Two electrons in an elliptic quantum dot

Two electrons in a trap with frequencies 1 and 1.8 have the relative Hamiltonian H = p² + ¼[x² + 3.24y²] + λ/r on ℝ², in oscillator units, with λ = 20. E₁ ≤ E₂ ≤ … are its triplet levels that are even in x and odd in y.

Bounds, including ρ, are rounded outwards (lower ones down, upper ones up). Gaps come from the printed numbers.

At λ = 0, the levels (i + ½) + 1.8(j + ½), with i even and j odd, begin with 3.2 at (0, 1), 5.2 at (2, 1), 6.8 at (0, 3), 7.2 at (4, 1), 8.8 at (2, 3), 9.2 at (6, 1), 10.4 at (0, 5), 10.8 at (4, 3), 11.2 at (8, 1), 12.4 at (2, 5) and 12.8 at (6, 3). The tangent 20/r ≥ 30/3.43 − 10r²/3.43³ takes 0.99124 off each squared trap frequency, leaving modes 0.0936 and 1.4996. So E₁ ≥ 11.042 from 8.7464 + 0.5 × 0.0936 + 1.5 × 1.4996 and E₂ ≥ 11.229 from 8.7464 + 2.5 × 0.0936 + 1.5 × 1.4996.

Trial functions are rᵏ sin lθ exp(−0.325r²), with θ the angle from the x axis and |l| ≤ k ≤ D. H sends rᵏ to (l² − k²)rᵏ⁻² + λrᵏ⁻¹ + (1.3k + 1.3)rᵏ + (0.3875 − 0.56 cos²θ)rᵏ⁺², and between l = 1, 3 and 5, cos²θ has diagonal 1/4, 1/2, 1/2 and couplings 1/4 and 1/4.

Levels rise with λ, and if Eₙ₊₁ ≥ ρ, a state with mean η < ρ and variance σ² proves Eₙ ≥ η − σ²/(ρ − η). So start from E₁₁ ≥ 12.8, and raise λ while the Ritz value of E₁₀ (D = 28) stays under that.
λ | Ritz values just below η | η − σ²/(ρ − η) | from here on
1 | 9.57, 10.94, 11.17, 11.54 | 12.7794 − (2.4×10⁻¹¹)/(12.8 − 12.7794) | E₁₀ ≥ 12.779
4 | 10.38, 10.71, 12.10, 12.43 | 12.6629 − (2.7×10⁻⁹)/(12.779 − 12.6629) | E₉ ≥ 12.662
4.5 | 9.43, 10.56, 10.90, 12.27 | 12.6122 − (2.5×10⁻⁹)/(12.662 − 12.6122) | E₈ ≥ 12.612
5 | 9.08, 9.67, 10.73, 11.10 | 12.4266 − (2.1×10⁻¹¹)/(12.612 − 12.4266) | E₇ ≥ 12.426
8 | 8.89, 10.18, 11.02, 11.75 | 12.3125 − (2.9×10⁻¹⁰)/(12.426 − 12.3125) | E₆ ≥ 12.312
9.5 | 8.35, 9.54, 10.72, 11.62 | 12.2352 − (1.7×10⁻¹⁰)/(12.312 − 12.2352) | E₅ ≥ 12.235
11 | 8.92, 10.16, 11.26 | 12.1768 − (1.6×10⁻¹¹)/(12.235 − 12.1768) | E₄ ≥ 12.176
13.5 | 9.80, 11.14 | 12.1539 − (2.8×10⁻¹¹)/(12.176 − 12.1539) | E₃ ≥ 12.153
16 | 10.62 | 12.0351 − (7.9×10⁻¹²)/(12.153 − 12.0351) | E₂ ≥ 12.035

At λ = 20, take ρ = 12.035. The same inequality, Temple's, now bounds E₁ from the unrounded η and σ². E₁'s gap is relative to its Coulomb shift 8.65.
D | functions | E₁ | σ² for E₁ | gap | time
4 | 6 | ≤ 12.619 | 1.9 | – | 6 ms
6 | 12 | ≤ 12.036 | 0.69 | – | 9 ms
8 | 20 | [10.66, 11.88] | 0.19 | 14% | 10 ms
12 | 42 | [11.824, 11.846] | 0.0041 | 0.25% | 20 ms
16 | 72 | [11.84508, 11.84524] | 2.9×10⁻⁵ | 0.0018% | 30 ms
24 | 156 | [11.845236102, 11.845236104] | 3.1×10⁻¹⁰ | 2.3×10⁻⁸% | 0.10 s
Neither 5.2 nor 11.229 could have served as Temple's ρ for E₁. E₁'s trial state has weights 0.2053, 0.5376, 0.2131, 0.0390, 0.0046, 0.0004 in l = 1, 3, 5, 7, 9, 11, and under 0.0001 in each other l.